Boundary terms in a cluster bound for the t–J–V model on the square lattice of coupled ladders at n = 1/2

Spin-½ electrons move on an infinite two-dimensional lattice with sites A and B in each cell, and the operators c are projected so that no site is doubly occupied. Each cell's bonds, with the far end's cell offset in brackets, are of three types:
  α (in ladders): A–B, with t = 1, V = 3, J = 0.4
  β (in ladders): A–A(0,1), B–B(0,1), with t = 1, V = 3, J = 0.4
  γ (between ladders): B–A(1,0), with t = 0.8, V = 2.4, J = 0.26
Each site has four bonds.

  H = Σ_bonds [−t T_ij + V n_i n_j + J(S_i·S_j − (1/4) n_i n_j)],

with T_ij = Σ_σ (c†_iσ c_jσ + h.c.), n_i = n_i↑ + n_i↓ and S_i the spin at i. There are n = 1/2 electrons per site, or 1 per cell, and e is the ground-state energy per site.

Take the cluster A00 B00 A01 B01 A10, with sites numbered 1 to 5 in that order. Sites are named by position, so B10 is site B of cell (1,0). Which equalities between the means of equivalent operators raise its lower bound on e most, starting from equal weights?

Bounds are rounded outwards (lower ones down, upper ones up). Gaps and percentages come from the printed numbers.

Averaging a ground state over the lattice's symmetries keeps its energy and gives equivalent terms equal means. All sites are equivalent. So if a cluster operator h has the same total coefficient, for each type of term, as one cell of H − μ Σ n_i, then 2e − μ = ⟨h⟩, which is at least the lowest level λ of h over all sectors of particle number and Sᶻ. Each bound has its own best μ, and a cluster's means refer to a mixture of the lowest states of h with the right density. The cluster has the bonds α 12 34, β 13 24, γ 25. Equal weights give
  h = −0.5(T_12 + T_34) − (T_13 + T_24) − 0.8 T_25 + 0.2(S_1·S_2 + S_3·S_4) + 1.45(n_1 n_2 + n_3 n_4) + 0.4(S_1·S_3 + S_2·S_4) + 2.9(n_1 n_3 + n_2 n_4) + 0.26 S_2·S_5 + 2.335 n_2 n_5 − μ[0.4(n_1 + n_2 + n_3 + n_4 + n_5)],
and e ≥ −0.7931 at μ ≈ 2.31. The largest sector has 30 states. Some of the means that should agree are (uncertified)
  T_12 0.230, T_34 0.329;
  S_1·S_2 −0.063, S_3·S_4 −0.105;
  n_1 n_2 0.096, n_3 n_4 0.142;
  T_13 0.867, T_24 0.559;
  n_1 0.561, n_2 0.281, n_3 0.418, n_4 0.565, n_5 0.675.

Upper bounds come from trial states. Uncorrelated sites, filled at random, have energy 2207/1600. A Fermi sea with one fixed spin direction on each site in a doubled cell (a net spin of 0.25 per site, densities that differ by up to 0.92 on equivalent sites) gives e ≤ −0.1991. Separate strips holding 7/8 of the bonds, in matrix-product states of bond dimension 50, give e ≤ −0.0871. A gap is the distance from a lower bound to −0.1991, relative to the energy 2207/1600 + 0.1991 ≈ 1.5785 gained over the uncorrelated sites.

If operators F and G are equivalent in the lattice, a multiple of F − G may be added to h, and the best one forces ⟨F⟩ = ⟨G⟩. We write S_ij = ½ c†_i σ c_j + h.c. (σ being the Pauli matrices). For the five types of operator whose means disagree most, among simple ones on up to three orbitals, imposing just the most violated relation gives
  n_5 − n_2, with mean 0.394: e ≥ −0.6993;
  T_13 − T_24, with mean 0.308: e ≥ −0.7344;
  n_4 T_13 − n_3 T_24, with mean 0.227: e ≥ −0.7386;
  n_1 n_4 − n_2 n_3, with mean 0.222: e ≥ −0.7594;
  S_2·S_13 − S_4·S_13, with mean 0.174: e ≥ −0.7821.
Each step below makes such trials and keeps the best, reoptimizing all coefficients. An arrow is a translation, and ~ another symmetry.
step | F | G | their sites | ⟨F⟩, ⟨G⟩ before | both after | lower bound | its rise as a share of the starting gap
1 | n_5 | n_2 | A10 ~ B00 | 0.675, 0.281 | 0.496 | −0.6993 | 16%
2 | T_13 | T_24 | A00 A01 ~ B00 B01 | 0.878, 0.678 | 0.763 | −0.6624 | 6.2%
3 | T_34 | T_12 | A01 B01 → A00 B00 | 0.326, 0.256 | 0.271 | −0.6578 | 0.8%
4 | n_1 n_2 n_4 | n_1 n_3 n_4 | A00 B00 B01 ~ A00 A01 B01 | 0.019, 0.0004 | 0.007 | −0.6466 | 1.9%
5 | n_3 T_14 | n_1 T_23 | A01 A00 B01 ~ A00 B00 A01 | 0.098, 0.078 | 0.087 | −0.6455 | 0.2%
6 | n_1 T_24 | n_4 T_13 | A00 B00 B01 ~ B01 A00 A01 | 0.408, 0.376 | 0.387 | −0.6447 | 0.1%
7 | S_1·S_24 | S_3·S_24 | A00 B00 B01 ~ A01 B00 B01 | −0.259, −0.287 | −0.282 | −0.6436 | 0.2%
8 | n_3 | n_1 | A01 → A00 | 0.511, 0.495 | 0.503 | −0.6432 | 0.1%
9 | n_1 n_4 | n_2 n_3 | A00 B01 ~ B00 A01 | 0.359, 0.342 | 0.345 | −0.6365 | 1.1%
10 | n_4 S_1·S_2 | n_2 S_3·S_4 | B01 A00 B00 ~ B00 A01 B01 | 0.001, −0.004 | 0.001 | −0.6328 | 0.6%
11 | n_3 | n_5 | A01 → A10 | 0.504, 0.494 | 0.499 | −0.6319 | 0.2%
12 | S_1·S_23 | S_2·S_14 | A00 B00 A01 ~ B00 A00 B01 | −0.062, −0.076 | −0.070 | −0.6307 | 0.2%

At step 4 the largest mismatch, 0.023 between n_2 n_4 and n_1 n_3, would have gained 0.0040, against 0.0112 for the one kept. Steps 4, 5, 6, 7, 9, 10 and 12 bring in operators that h did not contain. Rounded to three decimals, the final certificate, at μ = 5.825, adds to h
  1.878(n_5 − n_2) + 1.269(T_13 − T_24) + 0.256(T_34 − T_12) + 4.025(n_1 n_2 n_4 − n_1 n_3 n_4) + 0.263(n_3 T_14 − n_1 T_23) + 1.251(n_1 T_24 − n_4 T_13) + 0.048(S_1·S_24 − S_3·S_24) + 1.011(n_3 − n_1) + 1.048(n_1 n_4 − n_2 n_3) + 2.978(n_4 S_1·S_2 − n_2 S_3·S_4) + 0.733(n_3 − n_5) + 0.348(S_1·S_23 − S_2·S_14).
With 0, 1, 2, … electrons the lowest levels are about 0.00, −5.97, −7.087, −7.086, −7.086, −3.70. The proved minimum gives e ≥ [−7.0868 + 5.825]/2 = −0.6309. A separate certificate, not shown, has less rounded coefficients, and its own minimum over all particle numbers gives −0.6307.

Optimizing the weights of H's terms imposes 10 relations and gives −0.6361. Whole families add to that:
family | more relations | lower bound | share of that gap closed
+ n_k S_i·S_j | 9 | −0.6290 | 1.6%
+ S_k·S_ij | 9 | −0.6325 | 0.8%
+ n_k T_ij | 9 | −0.6328 | 0.8%
+ T_ij | 1 | −0.6351 | 0.2%
+ the families on up to two orbitals together | 3 | −0.6330 | 0.7%
+ the families on up to three orbitals together | 33 | −0.6237 | 2.8%
The single families' largest mismatches at the optimized weights are n_4 S_2·S_3 0.001 against n_2 S_1·S_4 −0.004; S_3·S_12 −0.099 against S_1·S_34 −0.110; n_3 T_14 0.101 against n_1 T_23 0.079; T_14 0.203 against T_23 0.184.
The families n_i n_j, n_k n_i n_j and S_i·S_j, with five relations in all, gain next to nothing alone and have no row. The last row took 0.2 s from a warm start, and the twelve chosen relations reach 96% of its gain over their starting point.

The gap 0.4246 of the best bound splits among the terms of H by the difference of their uncertified means:
term | coefficient per site | mean in the bound | in the best trial state | part of the gap
T_ij on α bonds | −0.5 | 0.2904 | 0.2052 | 0.043
S_i·S_j on α bonds | 0.2 | −0.0862 | 0.0074 | 0.019
n_i n_j on α bonds | 1.45 | 0.1397 | 0.0297 | −0.160
T_ij on β bonds | −1 | 0.8043 | 0.2087 | 0.596
S_i·S_j on β bonds | 0.4 | −0.0196 | 0.0073 | 0.011
n_i n_j on β bonds | 2.9 | 0.0268 | 0.0293 | 0.007
T_ij on γ bonds | −0.4 | 0.2225 | 0.1534 | 0.028
S_i·S_j on γ bonds | 0.13 | −0.0486 | 0.0086 | 0.007
n_i n_j on γ bonds | 1.1675 | 0.1422 | 0.0343 | −0.126

Result: −0.6237 ≤ e ≤ −0.1991, a gap of 27%. The lower bound comes from adding the families on up to three orbitals together, by a separate certificate that is not shown.